Adsorbed layer on the checkerboard lattice, with V₁, V₂, V₃ and W

The infinite checkerboard lattice consists of the integer points (x, y) with x + y odd, with metric R² = x² + y². Only symmetries that also keep the grid of points with x and y both even count. Each site has an occupation n = 0 or 1, and H = Σ V nᵢnⱼ + Σ W nᵢnⱼnₖ, counting each pair once, with couplings labelled by symmetry class. The particles model adatoms on the bridge sites of an fcc(100) face, ignoring any lower symmetry of the substrate. W acts on every image of the right triangle (1,0), (0,1), (2,1) (2 per site).

class | R² | example | pairs per site
1 | 2 | (1,0) to (0,1) | 2
2 | 4 | (−1,0) to (1,0) | 1
3 | 8 | (−1,0) to (1,2) | 2

Bound the least energy per site E₀ at each coverage θ from 0 to 1, for (V₁, V₂, V₃, W) = (20, −3, 5, −3), (5, 2, 2, −1), (8, 4, 1, 2), (8, −2, 5, −1) and (3, 1, 1, 1).

With spatial averages θ = ⟨n⟩, P = ⟨nᵢnⱼ⟩ and T = ⟨nᵢnⱼnₖ⟩, the energy per site is E = 2V₁P₁ + V₂P₂ + 2V₃P₃ + 2WT. An inequality that holds in every state of a small cluster can be averaged over all the cluster's symmetry images. That makes it a linear constraint on these moments in any configuration, periodic or not. Below, a, b, c, … are the values on a cluster's sites, in order, and brackets give the classes of their pairs. Coexisting domains of two structures attain the chord between their points (θ, E). Kanamori's method proves a chord to be E₀ by writing E minus the chord as a sum of nonnegative terms.

For (20, −3, 5, −3), E = 40P₁ − 3P₂ + 10P₃ − 6T. A search of periodic cells suggests these structures, with moments (θ, P₁, P₂, P₃, T):
I: the empty lattice; (0, 0, 0, 0, 0); E = 0
II: particles only where y ≡ 0 mod 4 (4-site cell); (1/4, 0, 1/4, 0, 0); E = −3/4
III: particles only where y ≡ 0 mod 3 (6-site cell); (1/3, 0, 1/6, 0, 0); E = −1/2
IV: particles only where x ≡ 0 mod 2 (2-site cell); (1/2, 0, 1/2, 1/2, 0); E = 7/2
V: vacancies only where y ≡ 0 mod 3 (6-site cell); (2/3, 1/3, 1/2, 1/3, 1/6); E = 85/6
VI: vacancies only where y ≡ 1 mod 4 (4-site cell); (3/4, 1/2, 1/2, 1/2, 1/2); E = 41/2
VII: the full lattice; (1, 1, 1, 1, 1); E = 41

On the pair a (−1,0), b (1,0) [in class 2], L₁ = ⟨b(1−a)⟩ = θ − P₂ ≥ 0.
On the right triangle a (1,0), b (0,1), c (2,1) [ab, ac in class 1; abc in T], ⟨ab(1−c) + ac(1−b)⟩ = 2P₁ − 2T, so L₂ = P₁ − T ≥ 0.
Chord I–II is exact, as E + 3θ = 3L₁ + 6L₂ + 34P₁ + 10P₃ ≥ 0.
On a (−1,0), b (1,0), c (−2,1), d (0,1), e (1,2) [ac, ad, bd, de in class 1; ab in 2; be, cd in a further class 2′, with R² = 4; ae in 3; bc, ce in a further class 4, with R² = 10], the integer N = 2a−b+c+d+e has ⟨N⟩ = 4θ and ⟨N²⟩ = 8θ + 8P₁ − 4P₂ + 4P₃, so (N−1)(N−2) ≥ 0 gives L₃ = 1 − 2θ + 4P₁ − 2P₂ + 2P₃ ≥ 0.
Chord II–III is exact, as E − (3θ − 3/2) = 6L₂ + (3/2)L₃ + 28P₁ + 7P₃ ≥ 0.
On (0,−1), (1,0), (2,1) [ab, bc in 1; ac in 3], (a+b+c−1)(a+b+c−2) ≥ 0 gives L₄ = 1 − 3θ + 2P₁ + P₃ ≥ 0.
Chord III–IV is exact, as E − (24θ − 17/2) = 6L₂ + (3/2)L₃ + 7L₄ + 14P₁ ≥ 0.
On (1,0), (0,1) [in class 1], L₅ = ⟨(1−a)(1−b)⟩ = 1 − 2θ + P₁ ≥ 0.
On the square a (0,−1), b (−1,0), c (1,0), d (0,1) [ab, ac, bd, cd in 1; ad, bc in 2], N = a+b+c+d has ⟨N⟩ = 4θ and ⟨N²⟩ = 4θ + 8P₁ + 4P₂, so (N−2)(N−3) ≥ 0 gives L₆ = 3 − 8θ + 4P₁ + 2P₂ ≥ 0.
On a (−1,0), b (1,0), c (0,1), d (1,2) [bc, cd in 1; ab in 2; ad in 3; bcd in T], L₇ = ⟨(1−b)(1−c)(1−d) + ad(1−b) + b(1−a)(1−d)⟩ = 1 − 2θ + 2P₁ − P₂ + P₃ − T ≥ 0.
Chord IV–V is exact, as E − (64θ − 57/2) = 4L₄ + 14L₅ + (3/2)L₆ + 6L₇ ≥ 0.
On (−1,0), (1,2) [in class 3], L₈ = ⟨(1−a)(1−b)⟩ = 1 − 2θ + P₃ ≥ 0.
Chord V–VI is exact, as E − (76θ − 73/2) = 22L₅ + (3/2)L₆ + 6L₇ + 4L₈ ≥ 0.
Chord VI–VII is exact, as E − (82θ − 41) = 3L₂ + 31L₅ + 3L₇ + 7L₈ ≥ 0.

So at chemical potential μ the ground state has θ = 1/4 for −3 < μ < 3, θ = 1/3 for 3 < μ < 24, θ = 1/2 for 24 < μ < 64, θ = 2/3 for 64 < μ < 76 and θ = 3/4 for 76 < μ < 82. A linear program at fixed θ also bounds E₀, starting from the range that the one-site moment leaves each term alone (Fréchet's inequalities). The table gives its bound at the θ of II, III, IV, V and VI as larger clusters are admitted, and the worst gap there, relative to the 15/2 by which IV beats a random arrangement with the same θ, which has E = 11.

θ | 1/4 | 1/3 | 1/2 | 2/3 | 3/4 | gap
each term alone (Fréchet) | −9/4 | −3 | −9/2 | 32/3 | 73/4 | 107%
plus L on ≤ 3 sites | −3/4 | −1 | 7/2 | 38/3 | 79/4 | 20%
plus L on ≤ 4 sites | −3/4 | −1 | 7/2 | 85/6 | 41/2 | 6.7%
plus L on ≤ 5 sites | −3/4 | −1/2 | 7/2 | 85/6 | 41/2 | 0

For (5, 2, 2, −1), E = 10P₁ + 2P₂ + 4P₃ − 2T. The candidates are:
I: θ = 0, E = 0
VIII: particles only where y ≡ 1 mod 4 (4-site cell); (1/4, 0, 0, 0, 0); E = 0
III: θ = 1/3, E = 1/3
IX: particles only at (1,0), (0,1), (2,1), (1,2), with periods (4,0), (0,4) (8-site 2×2 cell); (1/2, 1/4, 0, 0, 1/4); E = 2
VI: θ = 3/4, E = 7
VII: θ = 1, E = 14

Chord I–VIII is exact, as E = 2L₂ + 8P₁ + 2P₂ + 4P₃ ≥ 0.
On the sites of L₆, N = a+b+c+d has ⟨N⟩ = 4θ and ⟨N²⟩ = 4θ + 8P₁ + 4P₂, so (N−1)(N−2) ≥ 0 gives L₉ = 1 − 4θ + 4P₁ + 2P₂ ≥ 0.
Chord VIII–III is exact, as E − (4θ − 1) = 2L₂ + L₉ + 4P₁ + 4P₃ ≥ 0.
Chord III–IX is exact, as E − (10θ − 3) = 2L₂ + 2L₄ + L₉ + 2P₃ ≥ 0.
On a (0,−1), b (−1,0), c (1,0), d (0,1), e (2,1), add these lines, whose means follow the arrows:
  −(d + e) − 2(a + b + c) → −8θ
  ab + ac + bd + cd + ce → 5P₁
  bc → P₂
  ae → P₃
  −cde → −T
Over 2⁵ states the least sum is −3, so L₁₀ = 3 − 8θ + 5P₁ + P₂ + P₃ − T ≥ 0.
Chord IX–VI is exact, as E − (20θ − 8) = 2L₈ + 2L₁₀ ≥ 0.
On the sites of L₁, L₁₁ = ⟨(1−a)(1−b)⟩ = 1 − 2θ + P₂ ≥ 0.
Chord VI–VII is exact, as E − (28θ − 14) = 2L₂ + 8L₅ + 4L₈ + 2L₁₁ ≥ 0.
So θ = 1/4 for 0 < μ < 4, θ = 1/3 for 4 < μ < 10, θ = 1/2 for 10 < μ < 20 and θ = 3/4 for 20 < μ < 28.

For (8, 4, 1, 2), E = 16P₁ + 4P₂ + 2P₃ + 4T. The candidates are:
I: θ = 0, E = 0
VIII: θ = 1/4, E = 0
III: θ = 1/3, E = 2/3
IV: θ = 1/2, E = 3
V: θ = 2/3, E = 26/3
X: vacancies only where 3x + y ≡ 1 mod 8 (8-site cell); (3/4, 1/2, 1/2, 5/8, 1/4); E = 49/4
XI: vacancies only where 2x − y ≡ 0 mod 5 (10-site √5×√5 cell); (4/5, 3/5, 3/5, 3/5, 2/5); E = 74/5
VII: θ = 1, E = 26

Chord I–VIII is exact, as E = 16P₁ + 4P₂ + 2P₃ + 4T ≥ 0.
Chord VIII–III is exact, as E − (8θ − 2) = 2L₉ + 8P₁ + 2P₃ + 4T ≥ 0.
Chord III–IV is exact, as E − (14θ − 4) = L₃ + 3L₉ + 4T ≥ 0.
On the square a (1,0), b (0,1), c (2,1), d (1,2), add:
  −(a + b + c + d) → −4θ
  abc + abd + acd + bcd → 4T
Over 2⁴ states the least sum is −2, so L₁₂ = 1 − 2θ + 2T ≥ 0.
Chord IV–V is exact, as E − (34θ − 14) = 3L₆ + 2L₇ + 3L₁₂ ≥ 0.
On the centred square a (0,−1), b (2,−1), c (1,0), d (0,1), e (2,1), add:
  −c − 2(a + b + d + e) → −9θ
  ad + be → 2P₂
  ae + bd → 2P₃
  abc + cde → 2T
Over 2⁵ states the least sum is −4, so L₁₃ = 4 − 9θ + 2P₂ + 2P₃ + 2T ≥ 0.
Chord V–X is exact, as E − (43θ − 20) = 12L₅ + L₆ + L₁₂ + L₁₃ ≥ 0.
On the sites of L₂, L₁₄ = ⟨a(1−b)(1−c)⟩ = θ − 2P₁ + T ≥ 0.
Chord X–XI is exact, as E − (51θ − 26) = 20L₅ + 2L₁₁ + L₁₃ + 2L₁₄ ≥ 0.
Chord XI–VII is exact, as E − (56θ − 30) = 24L₅ + 2L₈ + 4L₁₁ + 4L₁₄ ≥ 0.
So θ = 1/4 for 0 < μ < 8, θ = 1/3 for 8 < μ < 14, θ = 1/2 for 14 < μ < 34, θ = 2/3 for 34 < μ < 43, θ = 3/4 for 43 < μ < 51 and θ = 4/5 for 51 < μ < 56.

For (8, −2, 5, −1), E = 16P₁ − 2P₂ + 10P₃ − 2T. The candidates are:
I: θ = 0, E = 0
II: θ = 1/4, E = −1/2
III: θ = 1/3, E = −1/3
XII: particles only at (1,0), (3,0), (0,1), (0,3), with periods (4,0), (0,4) (8-site 2×2 cell); (1/2, 1/4, 1/2, 0, 0); E = 3
V: θ = 2/3, E = 22/3
VII: θ = 1, E = 22

Chord I–II is exact, as E + 2θ = 2L₁ + 2L₂ + 14P₁ + 10P₃ ≥ 0.
Chord II–III is exact, as E − (2θ − 1) = 2L₂ + L₃ + 10P₁ + 8P₃ ≥ 0.
On a (−1,0), b (1,0), c (0,1), d (2,1), e (1,2) [bc, bd, ce, de in 1; ab in 2; be, cd in 2′; ae in 3; bce, bde, cde in T], L₁₅ = ⟨bcd(1−e) + (1−b)(1−c)(1−d)(1−e) + 2ae(1−b) + 2b(1−a)(1−e)⟩ = 1 − 2θ + 4P₁ − 2P₂ + 2P₃ − 3T ≥ 0.
Chord III–XII is exact, as E − (20θ − 7) = 6L₄ + L₁₅ + 2P₃ + T ≥ 0.
Chord XII–V is exact, as E − (26θ − 10) = 6L₄ + 2L₇ + 2L₈ ≥ 0.
Chord V–VII is exact, as E − (44θ − 22) = 12L₅ + 2L₇ + 8L₈ ≥ 0.
So θ = 1/4 for −2 < μ < 2, θ = 1/3 for 2 < μ < 20, θ = 1/2 for 20 < μ < 26 and θ = 2/3 for 26 < μ < 44.

For (3, 1, 1, 1), E = 6P₁ + P₂ + 2P₃ + 2T. The candidates are:
I: θ = 0, E = 0
VIII: θ = 1/4, E = 0
III: θ = 1/3, E = 1/6
IV: θ = 1/2, E = 3/2
V: θ = 2/3, E = 7/2
XIII: vacancies only at (0,−1), (3,0), (0,1), (1,4), with periods (4,4), (4,−4) (16-site 2√2×2√2 cell); (3/4, 1/2, 5/8, 1/2, 1/4); E = 41/8
XI: θ = 4/5, E = 31/5
VII: θ = 1, E = 11

Chord I–VIII is exact, as E = 6P₁ + P₂ + 2P₃ + 2T ≥ 0.
Chord VIII–III is exact, as E − (2θ − 1/2) = (1/2)L₉ + 4P₁ + 2P₃ + 2T ≥ 0.
Chord III–IV is exact, as E − (8θ − 5/2) = 2L₄ + (1/2)L₉ + 2T ≥ 0.
Chord IV–V is exact, as E − (12θ − 9/2) = 2L₄ + (1/2)L₆ + L₁₂ ≥ 0.
Chord V–XIII is exact, as E − ((39/2)θ − 19/2) = 6L₅ + L₈ + (1/2)L₁₂ + (1/2)L₁₃ ≥ 0.
Chord XIII–XI is exact, as E − ((43/2)θ − 11) = 8L₅ + L₈ + (1/2)L₁₃ + L₁₄ ≥ 0.
Chord XI–VII is exact, as E − (24θ − 13) = 10L₅ + 2L₈ + L₁₁ + 2L₁₄ ≥ 0.
So θ = 1/4 for 0 < μ < 2, θ = 1/3 for 2 < μ < 8, θ = 1/2 for 8 < μ < 12, θ = 2/3 for 12 < μ < 39/2, θ = 3/4 for 39/2 < μ < 43/2 and θ = 4/5 for 43/2 < μ < 24. At θ = 2/3 the linear program's bound, with Fréchet's inequalities always kept, drops from 7/2 to 10/3 without L₁₂. No other single L matters there.

The searches whose results were kept took 0.7 s.